The quadrupole moment Θ_xx of CH₂CHCHCHCHCHCHNH from density matrices under an energy cap

C₇H₉N is the planar all-trans zigzag CH₂–CH–CH–CH–CH–CH–CH–NH, numbered 1 to 8 in that order. Its chain bonds lie in the yz plane at ±30° to +y, with the even atoms towards +z, and all its angles are 120°, with the zigzag continued by the H on N8. It has C1–C2 = 1.35, C2–C3 = 1.45, C3–C4 = 1.36, C4–C5 = 1.45, C5–C6 = 1.36, C6–C7 = 1.46, C7–N8 = 1.28, C–H = 1.09 and N–H = 1.01 Å. Ĥ is the Coulomb Hamiltonian of 8 π electrons (50 more are frozen) in 8 orbitals: π₁² π₂² π₃² π₄² of Hartree–Fock (RHF) in cc-pVDZ, and the 4 virtual π combinations closest to the STO-3G space. Its rounded integrals define a finite-basis problem, not the continuum one. Energies are in mEh, with totals counted from E(RHF) = −324.718 Eh. The Fock levels are π₁ −488 (19% each on C6 and C7), π₂ −451 (20% each on C3 and N8), π₃ −381, π₄ −286 (21% on C6), π₅ 145 (19% on C3), π₆ 257, π₇ 355 and π₈ 417. Percentages are uncertified weights of orbitals on atoms and, below, of vectors in excitations i → a of the RHF determinant (only the largest are listed).

ψ is the lowest of 1764 ¹A′ states (in Cs), and A is the quadrupole moment Θ_xx, ½Σq(3x² − r²) over all charges q, about the centre of nuclear charge (in ea₀²). Operators are projected on these states. Enclose ⟨A⟩ in ψ by semidefinite programs over the 1108 elements of the one- and two-electron density matrices, given the electron number N, the spin S and an upper bound U on the energy. Bounds are rounded outwards. Widths are taken from the printed bounds; other table entries, intermediate steps and diagnostics use unrounded values.

The one-electron matrix of A has the rounded eigenvalues −0.7, 0.2, 4.6, 4.9, 16.1, 16.3, 30.4, 30.6, and the nuclei and frozen electrons add −107.1. Filling the unrounded ones from either end with 4 pairs gives A₋ = −90 ≤ A ≤ A₊ = 80. Shell by shell, RHF gives −107.105 (nuclei and frozen electrons) + 2×8.950 (π₁) + 2×15.133 (π₂) + 2×15.445 (π₃) + 2×11.154 (π₄) ≈ −5.74. Every state has ⟨O†O⟩ ≥ 0 for O ~ aa (D), a†a† (Q) and a†a (G), and ⟨O†O + OO†⟩ ≥ 0 for aaa (T1). For O ~ a†a that keep its spin and spatial symmetry, the eigenstate ψ also obeys 28 Brillouin equations ⟨[Ĥ, O]⟩ = 0 (B) and, being the lowest, stability, ⟨[O†, [Ĥ, O]]⟩ ≥ 0 (St). So ⟨A⟩ lies between the extremes of A over all density matrices that pass these tests and have ⟨Ĥ⟩ ≤ U; no gap is needed. With U = −104.18, from full CI, verified dual solutions give these intervals, whose widths are in units of 0.474, the distance from RHF's −5.743 to the uncertified true −6.217:
conditions | largest block | seconds | energy ≥ | ⟨A⟩ | width
D and occupations ≤ 2 | 36 | 2.9 | −2537 | [−82, 80] | 340
DQ | 36 | 4.2 | −1243 | [−34, 25] | 120
DQG | 64 | 9.9 | −110.8 | [−9.7, −2.7] | 15
DQG + B | 64 | 9.8 | −110.8 | [−7.2, −5.2] | 4.2
DQG + T1 | 168 | 37 | −105.7 | [−7.9, −4.6] | 7.0
DQG + T1 + B | 168 | 33 | −105.7 | [−6.56, −5.86] | 1.5

B removes 71% of the DQG width. It cannot raise the energy bound, since the relaxed set is closed under orbital rotations. T1 takes the distance from that bound to U from 6.62 to 1.52, for which a square-root law predicts a width of 7×√(1.52/6.62) ≈ 3.4; it is 3.3. Keeping occupations between 0 and 2, DQG + B gives [−8.0, −4.0] without D, [−7.6, −4.4] without Q and [−30, 21] without G.

On states of this N and S, with the squares O†O sorted by O's spin, the DQG certificates read, with rounded multipliers, A + 9.7 ⪰ 0.261(U − Ĥ) + squares, whose mean in ψ includes 41% from singlet G, 22% from singlet D and 17% from triplet G; and −2.7 − A ⪰ 0.264(U − Ĥ) + squares, whose mean in ψ includes 41% from singlet G, 21% from singlet D and 17% from singlet Q. DQG's extreme one-electron density matrices (uncertified) differ most in:
element | of A | at the minimum | in ψ | at the maximum
π₃–π₅ | 7.6 | −0.121 | −0.0002 | 0.063
π₄–π₆ | 7.6 | −0.079 | −0.026 | 0.099
π₂–π₆ | 3.4 | −0.044 | −0.004 | 0.012
π₃–π₇ | 3 | −0.021 | −0.013 | 0.025
The minimum has |⟨[Ĥ, O]⟩| = 110 for the rotation of π₃ into π₅, and a violated doublet T1 condition, led by a(π₂) a(π₄) a(π₇). The maximum has |⟨[Ĥ, O]⟩| = 110 for the rotation of π₄ into π₆, and a violated doublet T1 condition, led by a(π₁) a(π₆) a(π₅).

Looser caps give these intervals, beside the extremes over genuine states under the same cap:
cap U | all ¹A′ states (uncertified) | DQG | DQG + B | DQG + B + St
none | – | [−90, 80] | [−86, 78] | [−44, 36]
0 (RHF) | [−20, 8] | [−21, 9] | [−12, 0] | [−12, 0]
−94.7 (CISD) | [−10.2, −2.2] | [−12, 0] | [−7.8, −4.5] | [−7.8, −4.5]
−104.18 (full CI) | [−6.35, −6.09] | [−9.7, −2.7] | [−7.2, −5.2] | [−7.2, −5.2]

Under the RHF and CISD caps, DQG + B gives a narrower interval than perfect knowledge of which density matrices belong to states would. With no cap, B and St leave 47% of DQG's interval, and B alone 96%. The RHF value, −5.743, is first excluded by DQG + T1 + B, and that proves that correlation in this space lowers ⟨A⟩ by 0.11 to 0.82 ea₀². ⟨A⟩ is negative, as DQG is the first to prove.